Extended Bose–Hubbard model on the triangular tube at fixed chemical potential: moment bootstrap

Each site of the infinite triangular tube (three legs, joined by a triangle of rungs at every step) holds any number of bosons, n = b†b. A site has 2 leg bonds and 2 rung bonds.
H = −Σ_leg (b_i†b_j + h.c.) − Σ_rung (b_i†b_j + h.c.) + 3 Σ_leg n_i n_j + 3 Σ_rung n_i n_j + 10 Σ n_i(n_i − 1) − 26 Σ n_i.
Bound e, the lowest energy per site over all particle numbers.

Bounds and proved ranges are rounded outwards (lower ends down, upper ends up). Gaps come from the rounded bounds.

For a first lower bound, dropping (b_i − b_j)†(b_i − b_j) ≥ 0 and n_i n_j ≥ 0 from every bond leaves 10n(n − 1) − 30n on each site. For n = 0, 1, 2, … this convex function starts 0, −30, −40, −30, 0, so e ≥ −40.

Trial states give the upper bounds −20.386 from a mean-field product with ⟨n⟩ = 1.13 and |⟨b⟩| = 0.68; −20.578 from a product of clusters of 3 sites; −20.628, −20.734, −20.799 and −20.812 from matrix-product states of bond dimension 2, 4, 8 and 12.

The bootstrap works with the moments of a large periodic lattice's ground state, which stays a ground state when averaged over the space group, complex conjugation and the global phase. Let 1 be a neighbour of site 0 across a leg bond and 2 be a neighbour across a rung bond, and average over the choices. Then
e = −26⟨n⟩ + 10⟨b†²b²⟩ − 2⟨b₀†b₁⟩ − 2⟨b₀†b₂⟩ + 3⟨n₀n₁⟩ + 3⟨n₀n₂⟩.
Minimizing this under constraints that the ground state obeys gives a lower bound. For any operators O, the matrix ⟨O†O′⟩ is positive (positivity), and ⟨[H, O]⟩ = 0 (stationarity). As no O can lower the energy, the matrix G(O, O′) = ½⟨O†[H, O′] + O′†[H, O]⟩ is positive too (stability). For example,
G(b, b) = 26⟨n⟩ − 20⟨b†²b²⟩ + 2⟨b₀†b₁⟩ + 2⟨b₀†b₂⟩ − 6⟨n₀n₁⟩ − 6⟨n₀n₂⟩
G(b†, b†) = −26 + 26⟨n⟩ + 20⟨b†²b²⟩ − 2⟨b₀†b₁⟩ − 2⟨b₀†b₂⟩ + 6⟨n₀n₁⟩ + 6⟨n₀n₂⟩
G(n, n) = 2⟨b₀†b₁⟩ + 2⟨b₀†b₂⟩
G(b², b²) = 32⟨b†²b²⟩ − 40⟨b†³b³⟩ + 4⟨b₀†²b₀b₁⟩ + 4⟨b₀†²b₀b₂⟩ − 12⟨b₀†²b₁†b₀²b₁⟩ − 12⟨b₀†²b₂†b₀²b₂⟩
G(b†b², b†b²) = 6⟨b†²b²⟩ − 34⟨b†³b³⟩ − 20⟨b†⁴b⁴⟩ + 4⟨b₀†²b₀b₁⟩ + 4⟨b₀†²b₀b₂⟩ − 6⟨b₀†²b₁†b₀²b₁⟩ − 6⟨b₀†²b₂†b₀²b₂⟩ + 2⟨b₀†³b₀²b₁⟩ + 2⟨b₀†³b₀²b₂⟩ − 6⟨b₀†³b₁†b₀³b₁⟩ − 6⟨b₀†³b₂†b₀³b₂⟩
G(b†², b†²) = −64 + 160⟨n⟩ + 208⟨b†²b²⟩ + 40⟨b†³b³⟩ − 8⟨b₀†b₁⟩ − 8⟨b₀†b₂⟩ + 48⟨n₀n₁⟩ + 48⟨n₀n₂⟩ − 4⟨b₀†²b₀b₁⟩ − 4⟨b₀†²b₀b₂⟩ + 12⟨b₀†²b₁†b₀²b₁⟩ + 12⟨b₀†²b₂†b₀²b₂⟩
G(b, b†b²) = 6⟨b†²b²⟩ − 20⟨b†³b³⟩ + 2⟨b₀†²b₀b₁⟩ + 2⟨b₀†²b₀b₂⟩ − 6⟨b₀†²b₁†b₀²b₁⟩ − 6⟨b₀†²b₂†b₀²b₂⟩

The first rung is positivity for the operators 1, b₀², b₀³, and b, b† and n on site 0 and its 4 neighbours. Later rungs add stationarity and stability, which grow with the moments in use, and these groups of operators with their adjoints (not counting any that the first rung has):
hops (8 operators): b_i†b_j, n_j on bonds at site 0
far (48 operators): b within five steps
two-step (24 operators): b_i†b_k for two-step paths that contain site 0, other than the hops
cubics (42 operators): b_i, n_i b_i, n_i b_j, b_i†b_j² on the hops' bonds
pairs (17 operators): b_i², b_i b_j there
quartics (25 operators): b_i†²b_i², b_i†²b_i b_j, n_i n_j there
integers: ⟨O†(n₀ − m)(n₀ − m − 1)O′⟩ is positive, for m = 0…3 and O of degree 2 or less
Each dual certificate is checked in interval arithmetic. Its residual is controlled by a priori bounds ⟨b†ᵏbᵏ⟩ ≤ 2.5, 3.8, 4.0, 2.6, … for k = 1, 2, …, which follow from G(bᵏ, bᵏ) ≥ 0.

Each row keeps the earlier constraints. Where there was a choice, the first column shows the gap that each candidate would leave, and the best was taken. Gaps to −20.812 are relative to the size of the best trial state's hopping energy, which is 2.41.
gap if added | added | moments | largest matrix | e ≥ | gap | seconds (other candidates excluded)
– | first rung | 11 | 6 | −25.001 | 174% | 0.03
– | stationarity and stability | 27 | 6 | −25.001 | 174% | 0.03
hops 38%, far 174%, two-step 85%, cubics 66%, pairs 174%, quartics 133%, integers 138% | hops | 105 | 14 | −21.736 | 38% | 0.07
far 38%, two-step 29%, cubics 33%, pairs 35%, quartics 21%, integers 38% | quartics | 238 | 39 | −21.327 | 21% | 0.2
far 21%, two-step 17%, cubics 19%, pairs 21%, integers 20% | two-step | 301 | 63 | −21.210 | 17% | 0.3
far 16%, cubics 15%, pairs 16%, integers 15% | cubics | 652 | 63 | −21.169 | 15% | 2
far 12%, pairs 15%, integers 14% | far | 1410 | 63 | −21.103 | 12% | 8
pairs 12%, integers 12% | integers | 1424 | 63 | −21.092 | 12% | 9
– | pairs | 1424 | 63 | −21.091 | 12% | 9
The last rung has 105 stationarity equations. Its gap is 32% without stability, 20% without hops, 17% without quartics, 15% without cubics, 14% without far, 14% without two-step and still 12% without any one of integers, pairs or stationarity.

Some optimal moments of the first and last rungs follow. They are uncertified, and quantities at an optimum use their unrounded values. Extremizing a moment on the last rung, with the energy held below the best trial state's, proves a range for it. A dash marks a first-rung moment that isn't in e, or a range that wasn't calculated.
moment | first rung | last rung | proved range
⟨n⟩ | 1.25 | 1.15 | 1.03 to 1.28
⟨b†²b²⟩ | 0.31 | 0.38 | 0.14 to 0.63
⟨b₀†b₁⟩ | 1.25 | 0.64 | 0.32 to 0.85
⟨b₀†b₂⟩ | 1.250 | 0.665 | –
⟨n₀n₁⟩ | 1.562 | 1.269 | –
⟨b†³b³⟩ | – | 0.015 | –
At the last optimum, G(b, b†b²)² ≤ G(b, b) G(b†b², b†b²) reads 0.225² ≤ 9.62 × 1.49. The density is strictly between 1 and 2, which excludes a Mott insulator of integer filling. In all, −21.091 ≤ e ≤ −20.812. Fitted to the last rung's moments, the operator A ≈ b₀ + 2.28n₀b₀ − 0.75 Σ_leg b_j − 0.62 Σ_rung b_j + 0.29n₀ Σ_leg b_j + 0.15n₀ Σ_rung b_j + 0.085 Σ_leg n_j b_j − 0.67 Σ_rung n_j b_j has ⟨A†A⟩ = 0.085 before rounding, against 1.2 for its first term alone, so its square is a nearly tight constraint.

With stationarity, stability, hops, quartics and two-step added, at other chemical potentials:
coefficient of Σ n | e ≥ | trial state's e | ⟨n⟩
−16 | −11.09 | −10.59 | 0.73 to 1.03
−21 | −15.83 | −15.56 | 0.89 to 1.13
−31 | −27.43 | −26.94 | 1.15 to 1.49
−36 | −34.55 | −33.97 | 1.31 to 1.66